Weighted cluster bounds for the Kondo lattice model on the chain of face-sharing octahedra at n = 1

Spin-½ electrons move on an infinite one-dimensional lattice with sites A, B and C in each cell. Each site i also has a localized spin ½, labelled i′. Each cell's bonds, with the far end's cell offset in brackets, are of two types:
  α (in triangles): A–B, A–C, B–C
  β (between triangles): A–B(1), A–C(1), B–A(1), B–C(1), C–A(1), C–B(1)
Each site has six bonds.

  H = −Σ_bonds t T_ij + Σ_sites J_K S_i·S_i′,

with T_ij = Σ_σ (c†_iσ c_jσ + h.c.), n_i = n_i↑ + n_i↓ and S_i the spin at i. Here t = 1 and J_K = 4. There is n = 1 electron per site, and e is the ground-state energy per site. How well do clusters of 2 to 5 sites, and stars, bound e from below?

Bounds are rounded outwards (lower ones down, upper ones up), and levels are rounded down unless marked “about”. Unless stated otherwise, gaps and percentages come from the printed numbers.

Single bonds. Sharing each site's terms equally among its bonds writes H as a sum of two-site operators h.
  α, 3 per cell: h = −T_12 + (2/3)(S_1·S_1′ + S_2·S_2′). With N = 0 to 4 electrons the lowest levels are 0, −1/6 − (1/3)√13 ≥ −1.3686, −2.1182, −1/6 − (1/3)√13 ≥ −1.3686 and 0.
  β, 6 per cell: the same h as α.
The minima add, so e ≥ [3 × (−2.1182) + 6 × (−2.1182)]/3 = −6.3546.

Stars. Give each site its own terms and half of each of its bonds. Its neighbours then enter through a single orbital 2, with hopping ½√(Σt²).
  Σt² = 6 × 1², so h = −√1.5 T_12 + 4 S_1·S_1′, with lowest levels 0, −1.5 − 0.5√15 ≥ −3.4365, −3.5781, −1.5 − 0.5√15 ≥ −3.4365 and 0 for N = 0 to 4.
So e ≥ 3 × (−3.5781)/3 = −3.5781.

Upper bounds come from trial states. Uncorrelated sites, filled at random so as to minimize just the on-site terms, have energy −3. A Fermi sea among frozen local spins in a doubled cell (hardly any net spin, densities that differ by up to 0.20 on equivalent sites) gives e ≤ −2.1598. Matrix-product states of bond dimension 16, 40 and 100 give e ≤ −3.3661, −3.4408 and −3.4655. A gap is the distance from a lower bound to −3.4655, relative to the energy −3 + 3.4655 = 0.4655 gained over the uncorrelated sites.

Anderson's clusters. Averaging a ground state over the lattice's symmetries keeps its energy and gives equivalent terms equal means. All sites are equivalent. So if a cluster operator h has the same total coefficient, for each type of term, as one cell of H − μ Σ n_i, then 3e − 3μ = ⟨h⟩, which is at least the lowest level λ of h over all sectors of particle number and Sᶻ. Each bound has its own best μ, and a cluster's means refer to a mixture of the lowest states of h with the right density. The table gives the lower bound on e when each total is shared equally, and when the shares are optimized. Sites are named by position, so B1 is site B of cell 1.
row | sites | shape | bonds | largest sector | equal weights | optimized | gap | seconds
(a) | A0 B0 C1 | triangle | 1α 2β | 56 | −4.4409 | −4.4409 | 210% | <0.1
(b) | A0 B0 C0 A1 | two triangles | 3α 2β | 346 | −4.5206 | −4.2048 | 159% | 0.3
(c) | A0 B0 C0 A1 B1 | four triangles | 4α 4β | 2252 | −4.0104 | −3.8687 | 87% | 2
(d) | A0 A1 B1 C1 A2 | three triangles | 3α 4β | 2252 | −4.0231 | −3.8448 | 81% | 2
With equal weights (b) loses to some smaller cluster. At equal size, optimized (d) beats (c) despite having fewer bonds. No row reaches the star bound.

Number the sites as listed, from 1. Row (b) has bonds α 12 13 23, β 24 34. Its optimized weights, at μ = 0.36, round to
  h = −1.43(T_12 + T_13)/2 − 1.57 T_23 − 6(T_24 + T_34)/2 + 5.44(S_2·S_2′ + S_3·S_3′)/2 + 6.56 S_4·S_4′ − 0.09 n_1 − 0.7(n_2 + n_3)/2 − 0.29 n_4.
With 0, 1, 2, … electrons the lowest levels are about 0.00, −8.27, −12.44, −13.64, −13.694, −13.690, −11.93, −8.97, −2.16. The proved minimum gives e ≥ [−13.6945 + 0.36 × 3]/3 ≥ −4.2049. A separate certificate, not shown, has less rounded coefficients, and its own minimum over all particle numbers gives −4.2048.

Row (c) has bonds α 12 13 23 45, β 15 24 34 35. Its optimized weights, at μ = 0.19, round to
  h = −0.09 T_12 − 2.25(T_13 + T_23)/2 − 0.66 T_45 − 0.97(T_15 + T_24)/2 − 5.03(T_34 + T_35)/2 + 0.02(S_1·S_1′ + S_2·S_2′)/2 + 8.98 S_3·S_3′ + 3(S_4·S_4′ + S_5·S_5′)/2 − 0.1(n_1 + n_2)/2 + 0.21 n_3 − 0.68(n_4 + n_5)/2.
The levels are about 0.00, −8.60, −11.03, −12.10, −12.166, −12.177, −12.168, −12.09, −11.11, −9.65, −1.14. The proved minimum gives e ≥ [−12.1769 + 0.19 × 3]/3 ≥ −3.8690. A separate certificate with less rounded coefficients gives −3.8687.

Row (d) has bonds α 23 24 34, β 13 14 35 45. In its certificate, at μ = −0.12, h is the sum over rows of the coefficient times the average of the operators.
operators | equal share | mean at equal shares (uncertified) | optimized coefficient, rounded
T_ij on α bonds, total −3:
  T_23, T_24 | 2/3 | 0.42 | −1.43
  T_34 | 1/3 | 0.36 | −1.57
S_i·S_i′, total 12:
  S_1·S_1′, S_5·S_5′ | 2/5 | −0.56 | 0.76
  S_2·S_2′ | 1/5 | −0.68 | 0
  S_3·S_3′, S_4·S_4′ | 2/5 | −0.50 | 11.24
n_i, total 0.36:
  n_1, n_5 | 2/5 | 1.00 | −0.11
  n_2 | 1/5 | 1.01 | 0
  n_3, n_4 | 2/5 | 1.00 | 0.47
The terms that leave no choice add −6(T_13 + T_14 + T_35 + T_45)/4.
The levels are about 0.00, −6.44, −10.50, −10.88, −11.174, −11.174, −11.167, −10.96, −10.16, −5.02, 0.72. The proved minimum gives e ≥ [−11.1742 − 0.12 × 3]/3 ≥ −3.8448. Equal weights let ⟨S_3·S_3′⟩ exceed ⟨S_2·S_2′⟩ by 0.18, and the optimum brings both to about −0.56.

Reweighting (d) gains 0.1783, or 32% of its gap at equal weights. By the unrounded bounds of separate runs, reweighting only S_i·S_i′ gives 84% of that gain, only T_ij gives under 1% and only n_i gives under 1%. Reweighting all but S_i·S_i′ gives 1%, all but T_ij gives 85% and all but n_i gives 99%.

The gap 0.3793 of (d) splits among the terms of H by the difference of their uncertified means:
term | coefficient per site | mean in the bound | in the best trial state | part of the gap
T_ij on α bonds | −1 | 0.3172 | 0.2843 | 0.033
T_ij on β bonds | −2 | 0.6401 | 0.2875 | 0.705
S_i·S_i′ | 4 | −0.5618 | −0.6516 | −0.359

Result: −3.5781 ≤ e ≤ −3.4655, a gap of 24%. The lower bound comes from the stars, as worked above.